Lowest level of a quantum-well structure with 100 meV barriers

In this cross-section the outer rectangles reach to infinity. The inner columns are 5 and 3 nm wide, and the inner rows, from the top, 8 and 6 nm high.

  1    2   [3]   4
  5   [6]  [7]  [8]
  9  [10] [11]  12
 13  [14]  15   16

Brackets mark the well material, with V = 0 and effective mass m = 0.35. Elsewhere V = 100 meV and m = 0.4. Bound the lowest level E of −∇·c∇ + V in the plane, where c = (38.1/m) meV·nm², and its binding energy below the continuum of the quantum wells. Where is the coarse lower bound's slack?

Bounds, including those on the binding energy, are rounded outwards (lower ones down, upper ones up). Gaps and binding energies come from the printed bounds.

In meV and nm, c = 108.9 in the well and 95.25 outside. Motion along any one column or row costs at least that line's one-dimensional lowest level ε.

line | well widths | ε ≥
column 1, 5, 9, 13 | no well | 100
column 2, 6, 10, 14 | unbounded | 0
column 3, 7, 11, 15 | unbounded | 0
column 4, 8, 12, 16 | 8 nm | 10.2
row 1, 2, 3, 4 | 3 nm | 37.4
row 5, 6, 7, 8 | unbounded | 0
row 9, 10, 11, 12 | 8 nm | 10.2
row 13, 14, 15, 16 | 5 nm | 20.2

The outermost lines put the continuum's edge between 10.2071 and 10.2072. With ε as the potential along the other axis, and the smaller c throughout, the adiabatic bound is E ≥ 6.0 by columns and 5.5 by rows. Hard walls around an 8 nm strip give E ≤ 108.9×π²/64 ≤ 16.8, too high to show binding.

Hersch's method gives each shared border its own number p, and adds p∫ψ² over that border to the energy on one side and −p∫ψ² on the other, which changes nothing in total. Each rectangle then separates into intervals with these Robin coefficients at their ends (c∂ψ/∂n + pψ = 0), and E is at least the lowest rectangle's level. The table gives each interval's two coefficients and its ground state, with rounded constants and coordinates measured within the rectangle, and adds up the exact levels, each rounded down.

rectangle | x ends: ground state | y ends: ground state | level ≥
1 | (open, −36): exp(0.378x) | (−85, open): exp(−0.892y) | 100 − 13.7 − 75.9 = 10.4
2 | (36, −57): cosh(0.599x + 0.74) | (−73, open): exp(−0.766y) | 100 − 34.2 − 56.0 = 9.8
3 | (57, 29): cos(0.459x − 0.85) | (−38, open): exp(−0.349y) | 22.9 − 13.3 = 9.6
4 | (−29, open): exp(−0.304x) | (−88, open): exp(−0.924y) | 100 − 8.9 − 81.4 = 9.7
5 | (open, −95): exp(0.997x) | (6, 85): sin(0.205(8−y) + 0.23) | 100 − 94.8 + 4.0 = 9.2
6 | (95, −7): sin(0.207x + 0.23) | (9, 73): sin(0.207(8−y) + 0.30) | 4.6 + 4.6 = 9.2
7 | (7, 8): cos(0.211x − 0.30) | (14, 38): sin(0.202(8−y) + 0.52) | 4.8 + 4.4 = 9.2
8 | (−8, open): exp(−0.0735x) | (79, 88): sin(0.299(8−y) + 0.35) | −0.6 + 9.7 = 9.1
9 | (open, −93): exp(0.976x) | (19, −6): sin(0.0892y + 0.42) | 100 − 90.9 + 0.7 = 9.8
10 | (93, 4): sin(0.278x + 0.31) | (31, −9): sin(0.0848y + 0.29) | 8.3 + 0.7 = 9.0
11 | (−4, 49): sin(0.291(3−x) + 0.57) | (72, −14): sin(0.0425y + 0.064) | 9.1 + 0.1 = 9.2
12 | (−49, open): exp(−0.514x) | (13, −79): cosh(0.829y + 0.17) | 100 − 25.3 − 65.6 = 9.1
13 | (open, −91): exp(0.955x) | (open, −19): exp(0.199y) | 100 − 87.0 − 3.8 = 9.2
14 | (91, 59): sin(0.408x + 0.45) | (open, −31): exp(0.285y) | 18.1 − 8.9 = 9.2
15 | (−59, 92): sinh(0.612(3−x) + 0.75) | (open, −72): exp(0.756y) | 100 − 35.8 − 54.5 = 9.7
16 | (−92, open): exp(−0.966x) | (open, −13): exp(0.136y) | 100 − 88.9 − 1.8 = 9.3

Hence E ≥ 9.0, set by rectangle 10. Subdividing tightens this. Each row below uses the optimal p on its grid for the lower bound, and Rayleigh–Ritz with piecewise biquadratic functions for the upper one. Those end in exponential tails.

parts per inner side | per open side | numbers p | lower | upper | gap/binding | time
1 | 1 | 24 | 9.24 | 10.39 | 213% | 7 ms
2 | 2 | 112 | 9.546 | 9.736 | 35% | 20 ms
4 | 4 | 480 | 9.627 | 9.674 | 8.7% | 60 ms
8 | 8 | 1984 | 9.655 | 9.667 | 2.2% | 0.4 s
16 | 17 | 8580 | 9.6634 | 9.6664 | 0.55% | 2.8 s

It binds by 0.5407 to 0.5438 meV (the table divides by the first), where the adiabatic bound allows 4.3 and the certificate 1.3.

With undivided rectangles, the best p makes all 16 levels equal, and their Lagrange multipliers act as probabilities. On the best trial state the 16 inequalities have a total slack of 9.6664 − 9.24 ≈ 0.43. The shares, uncertified, are:

rectangle | multiplier | trial probability | slack
8 | 45.2% | 46.8% | 12.5%
7 | 20.3% | 20.8% | 16.0%
6 | 16.5% | 17.3% | 5.5%
10 | 8.7% | 7.3% | 3.2%
11 | 5.6% | 4.4% | 9.2%
12 | 0.8% | 0.9% | 35.3%
3 | 1.1% | 0.8% | 4.1%
4 | 0.6% | 0.6% | 8.5%
14 | 0.7% | 0.5% | 0.8%
2 | 0.2% | 0.2% | 3.6%
15 | <0.1% | 0.1% | 1.0%
the other five together | 0.3% | 0.3% | 0.3%